Casimir bounds for Mn₈ as a triply bridged double cubane

All 8 sites are Mn³⁺ (s = 2). H = Σ J Sᵢ·Sⱼ over 15 bonds (model values, cm⁻¹):
J = 12 on 1–2, 1–3, 1–4, 2–3, 2–4, 3–4, 5–6, 5–7, 5–8, 6–7, 6–8, 7–8
J = 4 on 2–7, 3–6, 4–5
Bound E₀, the lowest of its 390,625 energies, by splitting H into solvable pieces.

Bounds are rounded outwards (lower ones down, upper ones up). Gaps, the slack and its shares come from the printed numbers.

If H is a sum of pieces, E₀ is at least the sum of their lowest eigenvalues. S(A) sums the spins on the sites A, so S(A)² = Σ s(s+1) + 2Σ Sᵢ·Sⱼ. Two such spins of sizes a and b, coupled to c (written a ⊗ b → c), have S(A)·S(B) = [c(c+1) − a(a+1) − b(b+1)]/2. Images are under the 12 symmetries generated by (3 4)(5 6), (2 3)(6 7) and (1 8)(2 5)(3 6)(4 7).

Minimizing each bond, E₀ ≥ −12×12×2×(2 + 1) − 3×4×2×(2 + 1) = −936. That would need S₂·S(1,3,4,7) = −4×6 = −24, below its minimum −18.

A star is a site with some of its neighbours. A linear program shares the couplings among stars:
  2 S₂·S(1,3,4,7) ≥ −2×2×(8 + 1) = −36 [6 images]
  6 S₁·S(2,3,4) ≥ −6×2×(6 + 1) = −84; likewise S₈·S(5,6,7)
  4 S₂·S(1,3,4) ≥ −4×2×(6 + 1) = −56; likewise S₃·S(1,2,4), S₄·S(1,2,3), S₅·S(6,7,8), S₆·S(5,7,8) and S₇·S(5,6,8)
Pairs in several pieces get their full J: 6 + 4 + 2 = 12 on 1–2; 2×4 + 2×2 = 12 on 2–3; 2×2 = 4 on 2–7 (and pairs equivalent by symmetry). So E₀ ≥ −6×36 − 2×84 − 6×56 = −720. No weights do better: ⟨Sᵢ·Sⱼ⟩ = −14/3 on 1–2, 1–3, 1–4, 2–3, 2–4, 3–4, 5–6, 5–7, 5–8, 6–7, 6–8, 7–8; −4 on 2–7, 3–6, 4–5 obeys all such inequalities at this energy. But it makes S(1,2,3,4)² = 24 + 2×(−6×14/3) = −32, below its minimum 0.

Adding triangles and tetrahedra:
  6 S(1,2,3,4)² ≥ 0; likewise S(5,6,7,8)²
  4 S₂·S₇ ≥ −4×2×(2 + 1) = −24; likewise S₃·S₆ and S₄·S₅
Subtract the squares' s(s+1) terms, 48×6 = 288. So E₀ ≥ −3×24 − 288 = −360. Bicliques such as S(1,2)·S(3,4) gain nothing.

S(A)², S(B)² and S(A)·S(B) commute, so mixed pieces are solvable too, bonded or not:
  2 S₂·S(1,3,4,7) + 0.5 S(1,3,4,7)² is least at 2 ⊗ 4 → 2: 2×(−10) + 0.5×20 = −10 [6 images]
  3 S(1,2,3,4)² ≥ 0; likewise S(5,6,7,8)²
  −S₂·S(5,6,8) + 0.5 S(5,6,8)² is least at 2 ⊗ 2 → 4: −4 + 0.5×6 = −1 [6 images]
Pairs in several pieces get their full J: 6 + 2 + 4×1 = 12 on 1–2; 1 − 1 = 0 on 1–5; 6 + 2×2 + 2×1 = 12 on 2–3; 2×1 − 2×1 = 0 on 2–5; 2×2 = 4 on 2–7 (and pairs equivalent by symmetry). Subtract the squares' s(s+1) terms, 45×6 = 270. So E₀ ≥ −6×10 − 6×1 − 270 = −336.

Any state's mean energy bounds E₀ from above. A collinear state with 2, 3, 5, 8 down frustrates 1–4, 2–3, 5–8, 6–7 and gives −8×48 − 3×16 + 4×48 = −240. In a coupled state Sᵢ acts as gᵢS(A) (projection theorem), with g = 1 at first. Joining A to B adds the energy K times the product S(A)·S(B), where K = Σ J gᵢgⱼ over the bonds between them:
  Align S(2,4) to 4: g = 1/2, inner bonds 12×4 = 48.
  Align S(5,7) to 4: g = 1/2, inner bonds 12×4 = 48.
  S(5,7) with S₈, 4 ⊗ 2 → 2: product (6 − 20 − 6)/2 = −10, K = 2×12×(1/2) = 12, energy −120; g scales by (20 − 10)/6 = 5/3 and −2/3.
  S₃ with S(5,7,8), 2 ⊗ 2 → 4: product (20 − 6 − 6)/2 = 4, K = 0, energy 0; g scales by 1/2 and 1/2.
  S(3,5,7,8) with S₆, 4 ⊗ 2 → 2: product (6 − 20 − 6)/2 = −10, K = 4×(1/2) + 2×12×(5/12) + 12×(−1/3) = 8, energy −80; g scales by (20 − 10)/6 = 5/3 and −2/3.
  S₁ with S(2,4), 2 ⊗ 4 → 2: product (6 − 6 − 20)/2 = −10, K = 2×12×(1/2) = 12, energy −120; g scales by (6 − 10)/6 = −2/3 and 5/3.
  S(1,2,4) with S(3,5,6,7,8), 2 ⊗ 2 → 0: product (0 − 6 − 6)/2 = −6, K = 12×(−2/3)×(5/6) + 2×12×(5/6)×(5/6) + 2×4×(25/36)×(5/6) = 395/27, energy −790/9.
So E₀ ≤ 2×48 − 2×120 − 80 − 790/9 = −2806/9, with S = 0.

method | certified E₀ | relative gap to −321.35
15 bonds | ≥ −936.00 | 191%
+ 74 stars | ≥ −720.00 | 124%
+ 10 triangles and tetrahedra | ≥ −360.00 | 12%
+ 9 bicliques | ≥ −360.00 | 12%
14 pieces as above | ≥ −336.00 | 4.6%
SDP, ⟨O†O⟩ ≥ 0 for O linear in the spins (6 moments, <0.1 s) | ≥ −360.01 | 12%
SDP, O quadratic (59 moments, <0.1 s) | ≥ −325.97 | 1.4%
collinear | ≤ −240.00 | 25%
coupled | ≤ −311.77 | 3.0%
matrix-product state (80 multiplets kept, S = 0, 0.8 s) | ≤ −321.35 | 0

Uncertified ⟨Sᵢ·Sⱼ⟩, averaged over images, in the matrix-product state (coupled state in brackets): −1.96 (−2.22) on 1–2, −1.82 (−1.44) on 2–3, −4.11 (−3.98) on 2–7. The last split's slack, −321.35 + 336 = 14.65, divides among its pieces by how far their means in that state (from unrounded correlations) exceed their minima:
piece | mean | minimum | share with images
3 S(1,2,3,4)² | 4.0 | 0 | 55%
2 S₂·S(1,3,4,7) + 0.5 S(1,3,4,7)² | −9.45 | −10 | 23%
−S₂·S(5,6,8) + 0.5 S(5,6,8)² | −0.45 | −1 | 23%
Rounding makes the shares total 101%.